Sturmian bounds for He₂H₁₆¹⁹⁺ as an eclipsed octagonal dumbbell

Nucleus 1 (charge 2) is at (0,0,0.36); nucleus 2 (charge 2) is at (0,0,−0.36); nuclei 3–10 (charge 1) are at height z = 0.72, 0.78 from the z axis, at azimuths 0°, 45°, …, 315°; nuclei 11–18 (charge 1) are at height z = −0.72, 0.78 from the z axis, at azimuths 0°, 45°, …, 315°. They are held fixed. An electron in ℝ³, at distances r₁, …, r₁₈ from them, has H = −½Δ − 2/r₁ − 2/r₂ − 1/r₃ − … − 1/r₁₈ in atomic units. We enclose its ground energy E.

Bounds are rounded outwards (lower ones down, upper ones up), and the ratios Mv/v up for E's lower bound and down for its upper one. Gaps and percentages of −E come from the printed bounds.

The point group D₈h makes the sites within {1,2} and {3–18} equivalent. The table gives the distances Rᵢⱼ, the potential of the other charges Zⱼ, and ⟨H⟩ (rounded up) in each nucleus's own 1s orbital. Distances, overlaps and matrices are shown rounded, but used unrounded.
site | to 1,2 | to 3–18 | Σ Zⱼ/Rᵢⱼ | 1s energy
1 | 0.72 | 0.859 (×8), 1.33 (×8) | 18.1 | −18.7
3 | 0.859, 1.33 | 0.597 (×2), 1.10 (×2), 1.44, 1.44 (×2), 1.56 (×2), 1.56, 1.81 (×2), 2.04 (×2), 2.12 | 15.6 | −12.3
Site 1 gives E ≤ −18.7, and merging all 20 units of charge gives E ≥ −200.

In the inner product of −½Δ + k²/2, k/rᵢ = Σₙ Pᵢₙ/n, where Pᵢₙ projects on the n² Sturmians of shell n about site i (hydrogen orbitals, all with exponent k). So H ≥ −k²/2 exactly when K = Σ ZᵢPᵢₙ/n is at most k (Birman–Schwinger). Past shell N, replacing 1/n by 1/(N+1) raises K and gives a lower bound on E, while replacing it by 0 gives an upper bound. As Σₙ Pᵢₙ = 1, either leaves a finite matrix.

For N = 1, K ≤ 10 + ½Σ ZᵢPᵢ₁, and that sum's nonzero eigenvalues are those of Mᵢⱼ = S(Rᵢⱼ)Zⱼ, with the overlap S(R) = (1+kR)e^(−kR). For a positive v, the top one lies between the least and greatest (Mv)ᵢ/vᵢ (Collatz–Wielandt). At k = 11.2, S(0.597) = 0.0096, S(0.72) = 0.0029, S(0.859) = 0.00070 and the rest are under 0.0005. With v = 1 the greatest ratio is 2.012. So K ≤ 10 + 2.012/2 ≤ 11.2, and E ≥ −62.72.
For the upper bound, K ≥ Σ ZᵢPᵢ₁. At k = 3.4, S(0.597) = 0.398, S(0.72) = 0.298, S(0.859) = 0.211, S(1.10) = 0.112, S(1.33) = 0.060, S(1.44) = 0.044, S(1.44) = 0.044, S(1.56) = 0.031, S(1.56) = 0.031, S(1.81) = 0.015, S(2.04) = 0.0078 and S(2.12) = 0.0060. Here are M, with its columns summed over equivalent sites, and a v:
M | 1,2 | 3–18 | v | Mv/v
1 | 2.596 | 2.167 | 5 | 3.463
3 | 0.542 | 2.297 | 2 | 3.651
So K reaches 3.463 ≥ 3.4, and E ≤ −5.78.

More shells, with k tuned, give these bounds in interval arithmetic. Only functions invariant under D₈h are needed, as the ground state is positive.
N | functions | tail 20/(N+1) | lower | upper | gap/(−E) | time
1 | 2 | 10 | −60.6 | −5.9 | 271% | 20 ms
2 | 7 | 20/3 | −32.4 | −9.9 | 111% | 20 ms
3 | 16 | 5 | −23.2 | −13.6 | 48% | 10 ms
4 | 30 | 4 | −21.0 | −16.7 | 21% | 20 ms
6 | 77 | 20/7 | −20.30 | −19.86 | 2.2% | 20 ms
8 | 156 | 20/9 | −20.233 | −20.136 | 0.48% | 40 ms
12 | 452 | 20/13 | −20.209 | −20.182 | 0.13% | 0.2 s
16 | 988 | 20/17 | −20.204 | −20.192 | 0.059% | 1.4 s
20 | 1838 | 20/21 | −20.2014 | −20.1957 | 0.028% | 5.5 s
From N = 12 to 20 the gap falls like N^−3.0. The upper bound passes site 1's −18.7 by N = 6. An uncertified Ritz calculation in 594 Gaussians gives −20.1983.

A cut only misprices the weight beyond it. Here, uncertified, are the N = 20 trial state's weights ⟨Pᵢₙ⟩ in percent, the Gaussians' ⟨1/rᵢ⟩ = −∂E/∂Zᵢ, and the same derivative of the N = 2 lower bound.
site | n=1 | 2 | 3 | 4 | 5 | 6 | n>6 | ⟨1/rᵢ⟩ | at N=2
1 | 28.4 | 33.8 | 23.3 | 11.5 | 2.5 | 0.1 | 0.4 | 2.10 | 5.26
3 | 1.0 | 5.8 | 18.1 | 30.5 | 26.7 | 12.1 | 5.8 | 0.950 | 2.60
So ⟨−½Δ⟩ ≈ −20.20 + 4×2.10 + 16×0.950 ≈ 3.4. Cutting only some sites from 12 shells to 2 drops the lower bound from −20.21 to −30.43 for {3–18} (51% of −E) and −20.45 for {1,2} (1.2%).

Changing the charge of {1,2}, at N = 12:
charge | E
0.5 | [−14.7580, −14.7525]
1 | [−16.3873, −16.3803]
1.5 | [−18.201, −18.187]
2 | [−20.209, −20.182]
2.5 | [−22.413, −22.360]
3 | [−24.809, −24.716]
E is concave in it, with slope −2⟨1/r₁⟩. So the chords from 2 to 1.5 and 2.5 prove 1.9 ≤ ⟨1/r₁⟩ ≤ 2.24.